Weighted Anderson clusters for a spin-½ Heisenberg strip with three sites, two triangles and one square per cell

Each cell n ∈ ℤ has spins aₙ, bₙ and cₙ of length ½ (ħ = 1), and

H = Σₙ [aₙ·bₙ + aₙ·cₙ + aₙ·aₙ₊₁ + bₙ·cₙ₊₁ + cₙ·aₙ₊₁ + cₙ·bₙ₊₁].

Bound the ground-state energy per cell, e, by sharing each coupling among its copies in a finite cluster, equally and then optimally.

Gaps come from the printed, rounded bounds.

If the translates of K add up to H, then e is at least K's lowest level. All bounds are verified and rounded outwards. On the consecutive sites a₁, b₁, c₁, a₂, b₂, c₂ (written a₁…c₂), equal shares give

K = (1/2) (a₁·b₁ + a₂·b₂ + a₁·c₁ + a₂·c₂) + a₁·a₂ + b₁·c₂ + c₁·a₂ + c₁·b₂.

The sectors of K begin at −2.370 for total spin 0 (5 multiplets), −1.675 for 1 (9), −0.527 for 2 (5) and 1.5 for 3 (1). So e ≥ −2.370.

The lowest multiplet has ⟨a₁·b₁⟩ = −0.26 and ⟨a₂·b₂⟩ = 0.01; ⟨a₁·c₁⟩ = −0.01 and ⟨a₂·c₂⟩ = −0.26. To first order, moving part of a positive coupling to a copy with a higher mean raises the level. Optimizing and rounding gives

K = 0.3 a₁·b₁ + 0.7 a₂·b₂ + 0.7 a₁·c₁ + 0.3 a₂·c₂ + a₁·a₂ + b₁·c₂ + c₁·a₂ + c₁·b₂.

The sectors of K begin at −2.3242 for total spin 0, −1.566 for 1, −0.485 for 2 and 1.5 for 3. So e ≥ −2.325.

Matrix-product states of bond dimension χ give e ≤ −1.323 (χ = 2), −1.496 (χ = 4), −1.590 (χ = 8), −1.612 (χ = 16), −1.618 (χ = 32) and −1.619 (χ = 48). For 11 of the 24 clusters tried, picked by their results, the table has the lower bound with equal shares, that level's total spin, and the bound with optimized shares. A gap is the distance to −1.619 as a fraction of |e| ≈ 1.619.

cluster | spins | states | equal shares | total spin | gap | optimized | gap | time
b₁…a₃ | 6 | 64 | −2.323 | 0 | 43% | −2.323 | 43% | 0.01 s
c₁…c₃ | 7 | 128 | −2.102 | ½ | 30% | −1.882 | 16% | 0.03 s
c₁…a₄ | 8 | 256 | −1.992 | 0 | 23% | −1.771 | 9.4% | 0.08 s
c₁…b₄ | 9 | 512 | −1.959 | ½ | 21% | −1.725 | 6.5% | 0.1 s
c₁…c₄ | 10 | 1024 | −1.827 | 0 | 13% | −1.717 | 6.1% | 0.3 s
a₁…b₄ | 11 | 2048 | −1.788 | ½ | 10% | −1.705 | 5.3% | 0.4 s
a₁…c₄ | 12 | 4096 | −1.817 | 0 | 12% | −1.695 | 4.7% | 2 s
b₁…a₅ | 12 | 4096 | −1.772 | 0 | 9.5% | −1.709 | 5.6% | 1 s
c₁…b₅ | 12 | 4096 | −1.814 | 0 | 12% | −1.702 | 5.1% | 1 s
c₁…c₅ | 13 | 8192 | −1.784 | ½ | 10% | −1.672 | 3.3% | 2 s
c₁…a₆ | 14 | 16384 | −1.757 | 0 | 8.5% | −1.668 | 3.0% | 7 s

So −1.668 ≤ e ≤ −1.619. The lower bound comes from the row c₁…a₆, whose shares are listed below. Optimized, c₁…b₄ already beats the −1.757 of 14 spins with equal shares.

On c₁…a₆, the rounded shares below, listed from left to right, prove e ≥ −1.668. At the optimum, some state of the lowest level gives all copies of a term one mean. The means are uncertified.

term | copies' means at equal shares | new shares | common mean at the optimum | trial state
aₙ·bₙ | −0.16, −0.37, −0.21, −0.45 | 0.18, 0.34, 0.39, 0.09 | −0.324 | −0.344
aₙ·cₙ | −0.50, −0.20, −0.37, −0.17 | 0.05, 0.54, 0.32, 0.09 | −0.364 | −0.369
aₙ·aₙ₊₁ | −0.36, −0.34, −0.34, −0.26 | 0.22, 0.43, 0.26, 0.09 | −0.328 | −0.309
bₙ·cₙ₊₁ | −0.55, −0.39, −0.59 | 0.52, 0.22, 0.26 | −0.443 | −0.425
cₙ·aₙ₊₁ | −0.12, 0.21, 0.02, 0.18, −0.17 | 0.1, 0.23, 0.39, 0.22, 0.06 | 0.147 | 0.149
cₙ·bₙ₊₁ | −0.29, −0.41, −0.23, −0.40 | 0.23, 0.12, 0.52, 0.13 | −0.354 | −0.320

Periodic rings have the uncertified energies per cell −1.4653 for 3 cells (above [−1.668, −1.619]), −1.6917 for 4 (below) and −1.5607 for 5 (above).

With coupling J on cₙ·bₙ₊₁, the cluster a₁…c₂ has these rounded best shares. The upper bounds use χ ≤ 16.

J | equal-share bound | shares of aₙ·bₙ | aₙ·cₙ | e ≥ | e ≤
0.25 | −1.810 | 0.52, 0.48 | 0.68, 0.32 | −1.790 | −1.482
0.5 | −1.996 | 0.4, 0.6 | 0.6, 0.4 | −1.965 | −1.503
1.5 | −2.745 | 0.25, 0.75 | 0.75, 0.25 | −2.688 | −1.820
2 | −3.119 | 0.25, 0.75 | 0.75, 0.25 | −3.053 | −2.108